Lehmann's bounds on four ¹A₁ levels of BH₃⁶⁺ (centred triangle, R = 1.25 bohr)

Two electrons move in the continuum around fixed nuclei: B, H(2) and H(3) form an equilateral triangle, at a distance R from H(1) at its centre, where R = 1.25. In atomic units Ĥ = h₁ + h₂ + 1/r₁₂, with h = −∇²/2 − 1/r_H(1) − 5/r_B − 1/r_H(2) − 1/r_H(3). Energies omit the nuclear repulsion, 2·1/1.25 + 5/1.25 + 1/2.165 + 2·5/2.165 ≈ 10.681. The point group is C2v, with H(1) at (0, 0, −0.63), B at (0, 0, 0.63), H(2) at (0, 1.08, −1.25) and H(3) at (0, −1.08, −1.25). In the sector ¹A₁ (totally symmetric), the levels are E₀ ≤ E₁ ≤ …, with each multiplet counted once. Enclose the lowest few together.

Energy bounds are rounded outwards (lower ones and ρ down, upper ones up), and certified gaps are rounded up. Heights above E₀ and their percentages come from the printed bounds.

The states of h below −1.61 are counted by the eigenvalues above 1 of its Birman–Schwinger kernel. Expanding that in 2024 Sturmians, with a bound on the rest, shows that eigenvalue number 28 is at most 0.977, so there are only 27: 12×a₁ + 6×b₂ + 6×b₁ + 3×a₂. Gaussian orbitals |i⟩ approximate those, and 2×b₂ + 2×b₁ + 3×a₁ more allow for correlation. Bounds on their residuals prove h ≥ Σ eᵢ|i⟩⟨i| − 1.61(1 − P), where P projects on all 34. These are the main ones used below, with their radius about the centre of charge, their mean inverse distance from each kind of centre (which shows where they sit) and their e:

orbital | √⟨r²⟩ | ⟨1/r_H(1)⟩ | ⟨1/r_B⟩ | ⟨1/r_H(2)⟩ | e
1a₁ | 0.708 | 0.81 | 5.00 | 0.46 | −14.235
2a₁ | 0.921 | 1.56 | 1.13 | 0.69 | −5.721
3a₁ | 1.5 | 0.55 | 1.30 | 0.38 | −4.409
4a₁ | 1.5 | 0.97 | 0.85 | 0.84 | −3.799
5a₁ | 1.9 | 0.87 | 0.63 | 0.59 | −2.998
6a₁ | 1.9 | 0.60 | 0.62 | 0.46 | −2.741
7a₁ | 2.8 | 0.37 | 0.62 | 0.29 | −2.273

Without repulsion a configuration has its bare energy, the sum of its e. A state with an electron outside P is only known to lie above −14.235 − 1.61 = −15.845, a ceiling on every bound from these orbitals. Bazley's projection restores part of the repulsion: by Cauchy–Schwarz, 1/r₁₂ is at least the operator that is (Q r₁₂ Q)⁻¹ on a set Q of configurations and 0 elsewhere, so that replacement lowers every level.

Alone in Q, a configuration is lifted by 1/⟨r₁₂⟩, which is less than its true ⟨1/r₁₂⟩, while the others stay at their bare energies. The lowest few are:

sector | configuration | bare | ⟨r₁₂⟩ | bare + 1/⟨r₁₂⟩ | ⟨1/r₁₂⟩
¹A₁ | (1a₁)² | −14.235 − 14.235 = −28.470 | 0.4378 | −26.19 | 3.12
¹A₁ | 1a₁ 2a₁ | −14.235 − 5.721 = −19.956 | 1.186 | −19.11 | 1.12
¹A₁ | 1a₁ 3a₁ | −14.235 − 4.409 = −18.644 | 1.105 | −17.74 | 1.26
¹A₁ | 1a₁ 4a₁ | −14.235 − 3.799 = −18.034 | 1.779 | −17.47 | 0.841
¹A₁ | 1a₁ 5a₁ | −14.235 − 2.998 = −17.233 | 1.924 | −16.71 | 0.632
¹A₁ | 1a₁ 6a₁ | −14.235 − 2.741 = −16.976 | 1.892 | −16.45 | 0.624
¹A₁ | 1a₁ 7a₁ | −14.235 − 2.273 = −16.508 | 2.317 | −16.08 | 0.611

That projection supplies a ρ ≤ Eₙ. Take the lowest n Ritz functions ψ of K correlated Gaussians, with upper bounds λ and residuals r = (Ĥ − λ)ψ. If their matrix of (Ĥ − x)(Ĥ − ρ) has k negative eigenvalues, then at least k levels lie between x and ρ, so Eₙ₋ₖ > x. That is Lehmann's bound. Even with half its kinetic energy, h is certified to stay above −30. So with T the electrons' kinetic energy and any s > 0, Ĥ + c ≥ (T + s)/2 for c = 60 + s/2. Dividing the product by Ĥ + c gives a weighted bound, in which (ρ + c)μ takes the place of ‖r‖² when x is near λ, for a certified μ ≥ 2⟨r|(T + s)⁻¹|r⟩. For comparison, "one by one" estimates the gap from applying that to single functions from the top down, each taking as its ρ the better of the result for the level above and Bazley's bound on it.

¹A₁ has 15·16/2 (a₁⊗a₁) + 8·9/2 (b₂⊗b₂) + 8·9/2 (b₁⊗b₁) + 3·4/2 (a₂⊗a₂) = 198 configurations. With Q made from the lowest orbitals:

orbitals | size of Q | E₀ ≥ | E₁ ≥ | E₂ ≥ | E₃ ≥ | E₄ ≥
1 | 1 | −26.186 | −19.956 | −18.644 | −18.034 | −17.233
2 | 3 | −26.162 | −19.098 | −18.644 | −18.034 | −17.233
3 | 4 | −26.160 | −19.097 | −18.644 | −18.034 | −17.233
4 | 5 | −26.157 | −19.096 | −18.644 | −18.034 | −17.233
6 | 12 | −26.102 | −19.048 | −17.703 | −17.393 | −17.233
9 | 21 | −26.098 | −19.045 | −17.696 | −17.391 | −16.976
13 | 34 | −26.096 | −19.043 | −17.696 | −17.390 | −16.684
27 | 126 | −26.076 | −19.029 | −17.658 | −17.349 | −16.664
30 | 153 | −26.043 | −19.002 | −17.632 | −17.308 | −16.663
34 | 198 | −25.791 | −18.973 | −17.559 | −17.276 | −16.643

Take n = 4, ρ = −16.643, s = 20 and c = 70. In brackets is each Ritz value's gap to its weighted lower bound, with both rounded outwards:

K | λ₀ | λ₁ | λ₂ | λ₃ | seconds
8 | −25.019 (44.623) | −18.430 (35.497) | −17.015 (18.388) | −16.648 (13.627) | 0.6
16 | −25.432 (12.189) | −18.769 (7.886) | −17.414 (8.236) | −17.023 (5.402) | 1.3
32 | −25.475 (0.240) | −18.909 (3.248) | −17.475 (2.467) | −17.180 (2.053) | 2.8
64 | −25.487 (0.029) | −18.929 (0.145) | −17.491 (0.587) | −17.221 (0.568) | 8.5
128 | −25.4895 (0.0027) | −18.932 (0.018) | −17.494 (0.046) | −17.225 (0.102) | 28
256 | −25.48969 (0.00052) | −18.9326 (0.0027) | −17.4951 (0.0059) | −17.226 (0.017) | 100

At K = 256, the certified gaps compare with the estimates from the matrix's diagonal alone:

level | ‖r‖²/(ρ − λ) | unweighted gap | μ(ρ + c)/(ρ − λ) | weighted gap | one by one
E₀ | 5.46/8.84669 ≈ 0.62 | 1.9 | 8.38×10⁻⁵·53.357/8.84669 ≈ 0.00051 | 0.00052 | 0.00065
E₁ | 5.33/2.2896 ≈ 2.3 | 7.2 | 0.000115·53.357/2.2896 ≈ 0.0027 | 0.0027 | 0.0043
E₂ | 5.21/0.8521 ≈ 6.1 | 6.1 | 9.24×10⁻⁵·53.357/0.8521 ≈ 0.0058 | 0.0059 | 0.019
E₃ | 5.88/0.583 ≈ 10 | 4.1 | 0.000171·53.357/0.583 ≈ 0.016 | 0.017 | 0.016

Unweighted, λ − ‖r‖²/(ρ − λ) is lower for the top function (about −27.23) than for the first (−26.11), and counting down from ρ gives the lowest bound to E₀.

level | leading configurations (uncertified) | best enclosure | height above E₀
E₀ | (1a₁)² 98% | [−25.49021, −25.48969] | —
E₁ | 1a₁ 2a₁ 95% | [−18.9353, −18.9326] | [6.55439, 6.55761] (±0.025%)
E₂ | 1a₁ 3a₁ 93% | [−17.5010, −17.4951] | [7.98869, 7.99511] (±0.040%)
E₃ | 1a₁ 4a₁ 89% | [−17.243, −17.226] | [8.24669, 8.26421] (±0.11%)